A Robin wall in a quartic potential

(a) A particle on x > 0, with ψ′(0) = (1/2)ψ(0), has H = −d²/dx² + V with V = x⁴/2 + x² + x/4 (ħ²/2m = 1). Enclose its lowest energy E₀.
(b) As in (a), with V = x⁴/2 + x² + x/2.

Bounds are rounded outwards (lower ones down, upper ones up). Gaps and percentages come from the rounded numbers as printed.

(a) The energy is ∫(ψ′² + Vψ²) + (1/2)ψ(0)². Completing the square with any W gives ∫((ψ′ + Wψ)² + Uψ²), with U = V + W′ − W², plus a boundary term. The boundary term is (W(0) + 1/2)ψ(0)², so W(0) = −1/2 gives E₀ ≥ inf U.

With W = ax − 1/2, inf U is largest near a = 1.86. For W = 11x/6 − 1/2, U = x⁴/2 + x² + x/4 + 11/6 − (121x²/36 − 11x/6 + 1/4), and
  U − 19/12 = x⁴/2 − 85x²/36 + 25x/12 = (1/2)x²(x − 1)² + x(x − 103/72)² + 191x/5184 ≥ 0
so E₀ ≥ 19/12 > 1.58.

With W = −1/2 + ax + bx², inf U is largest near a = 1.98 and b = −0.291. For W = −1/2 + 2x − x²/3, U = x⁴/2 + x² + x/4 + 2 − 2x/3 − (x⁴/9 − 4x³/3 + 13x²/3 − 2x + 1/4), and
  U − 42/25 = 7x⁴/18 + 4x³/3 − 10x²/3 + 19x/12 + 7/100 = x(x − 11/12)²(7x/18 + 221/108) + (79/864)(x − 3/4)² + x/972 + 713/38400 ≥ 0
so E₀ ≥ 42/25 = 1.68.

Upper bound. In this form of the energy a trial state needs no condition at 0. Take ψ = (1 + 3x)φ with φ = e^(−2x), so that ψ′/φ = 1 − 6x. Averaging over the normalized φ², ⟨xⁿ⁺¹⟩/⟨xⁿ⟩ = (n + 1)/4, so ⟨x⟩ = 1/4, ⟨x²⟩ = 1/8, ⟨x³⟩ = 3/32, ⟨x⁴⟩ = 3/32, ⟨x⁵⟩ = 15/128 and ⟨x⁶⟩ = 45/256. Then
  norm = ⟨9x² + 6x + 1⟩ = 9/8 + 3/2 + 1 = 29/8
  kinetic = ⟨36x² − 12x + 1⟩ = 9/2 − 3 + 1 = 5/2
  potential = ⟨9x⁶/2 + 3x⁵ + 19x⁴/2 + 33x³/4 + 5x²/2 + x/4⟩ = 405/512 + 45/128 + 57/64 + 99/128 + 5/16 + 1/16 = 1629/512
Also ψ(0)²/∫φ² = 4, so E₀ ≤ (5/2 + 1629/512 + 2)/(29/8) = 3933/1856 < 2.12.

Take ψ = (1 + 3x + 9x²)φ with φ = e^(−3x), so that ψ′/φ = 9x − 27x². Averaging over the normalized φ², ⟨xⁿ⁺¹⟩/⟨xⁿ⟩ = (n + 1)/6, so ⟨x⟩ = 1/6, ⟨x²⟩ = 1/18, ⟨x³⟩ = 1/36, ⟨x⁴⟩ = 1/54, ⟨x⁵⟩ = 5/324, ⟨x⁶⟩ = 5/324, ⟨x⁷⟩ = 35/1944 and ⟨x⁸⟩ = 35/1458. Then
  norm = ⟨81x⁴ + 54x³ + 27x² + 6x + 1⟩ = 3/2 + 3/2 + 3/2 + 1 + 1 = 13/2
  kinetic = ⟨729x⁴ − 486x³ + 81x²⟩ = 27/2 − 27/2 + 9/2 = 9/2
  potential = ⟨81x⁸/2 + 27x⁷ + 189x⁶/2 + 309x⁵/4 + 41x⁴ + 51x³/4 + 5x²/2 + x/4⟩ = 35/36 + 35/72 + 35/24 + 515/432 + 41/54 + 17/48 + 5/36 + 1/24 = 389/72
Also ψ(0)²/∫φ² = 6, so E₀ ≤ (9/2 + 389/72 + 3)/(13/2) = 929/468 < 1.99.

So 1.68 ≤ E₀ ≤ 1.99, a gap of 16% of the zero-point energy. Numerically (uncertified) E₀ ≈ 1.931. On the same scale the lower bounds 1.58 and 1.68 miss it by 18% and 13%, and the upper bounds 2.12 and 1.99 by 9.8% and 3.1%.

(b) The boundary term is (W(0) + 1/2)ψ(0)², so W(0) = −1/2 gives E₀ ≥ inf U.

With W = ax − 1/2, inf U is largest near a = 1.93. For W = 15x/8 − 1/2, U = x⁴/2 + x² + x/2 + 15/8 − (225x²/64 − 15x/8 + 1/4), and
  U − 13/8 = x⁴/2 − 161x²/64 + 19x/8 = (1/2)x²(x − 3/2)² + (3/2)x(x − 5/4)² + 7x²/64 + x/32 ≥ 0
so E₀ ≥ 13/8 > 1.62.

With W = −1/2 + ax + bx², inf U is largest near a = 2.09 and b = −0.373. For W = −1/2 + 21x/10 − 3x²/10, U = x⁴/2 + x² + x/2 + 21/10 − 3x/5 − (9x⁴/100 − 63x³/50 + 471x²/100 − 21x/10 + 1/4), and
  U − 9/5 = (x − 1)²(41x²/100 + 52x/25 + 1/25) + 1/100 ≥ 0
so E₀ ≥ 9/5 = 1.8.

Upper bound. Take ψ = (1 + 3x)φ with φ = e^(−2x), so that ψ′/φ = 1 − 6x. Averaging over the normalized φ², ⟨xⁿ⁺¹⟩/⟨xⁿ⟩ = (n + 1)/4, so ⟨x⟩ = 1/4, ⟨x²⟩ = 1/8, ⟨x³⟩ = 3/32, ⟨x⁴⟩ = 3/32, ⟨x⁵⟩ = 15/128 and ⟨x⁶⟩ = 45/256. Then
  norm = ⟨9x² + 6x + 1⟩ = 9/8 + 3/2 + 1 = 29/8
  kinetic = ⟨36x² − 12x + 1⟩ = 9/2 − 3 + 1 = 5/2
  potential = ⟨9x⁶/2 + 3x⁵ + 19x⁴/2 + 21x³/2 + 4x² + x/2⟩ = 405/512 + 45/128 + 57/64 + 63/64 + 1/2 + 1/8 = 1865/512
Also ψ(0)²/∫φ² = 4, so E₀ ≤ (5/2 + 1865/512 + 2)/(29/8) = 4169/1856 < 2.25.

Take ψ = (1 + 3x + 8x²)φ with φ = e^(−3x), so that ψ′/φ = 7x − 24x². Averaging over the normalized φ², ⟨xⁿ⁺¹⟩/⟨xⁿ⟩ = (n + 1)/6, so ⟨x⟩ = 1/6, ⟨x²⟩ = 1/18, ⟨x³⟩ = 1/36, ⟨x⁴⟩ = 1/54, ⟨x⁵⟩ = 5/324, ⟨x⁶⟩ = 5/324, ⟨x⁷⟩ = 35/1944 and ⟨x⁸⟩ = 35/1458. Then
  norm = ⟨64x⁴ + 48x³ + 25x² + 6x + 1⟩ = 32/27 + 4/3 + 25/18 + 1 + 1 = 319/54
  kinetic = ⟨576x⁴ − 336x³ + 49x²⟩ = 32/3 − 28/3 + 49/18 = 73/18
  potential = ⟨32x⁸ + 24x⁷ + 153x⁶/2 + 83x⁵ + 99x⁴/2 + 37x³/2 + 4x² + x/2⟩ = 560/729 + 35/81 + 85/72 + 415/324 + 11/12 + 37/72 + 2/9 + 1/12 = 3935/729
Also ψ(0)²/∫φ² = 6, so E₀ ≤ (73/18 + 3935/729 + 3)/(319/54) = 18157/8613 < 2.11.

So 1.80 ≤ E₀ ≤ 2.11, a gap of 15% of the zero-point energy. Numerically (uncertified) E₀ ≈ 2.062. On the same scale the lower bounds 1.62 and 1.80 miss it by 21% and 13%, and the upper bounds 2.25 and 2.11 by 9.1% and 2.3%.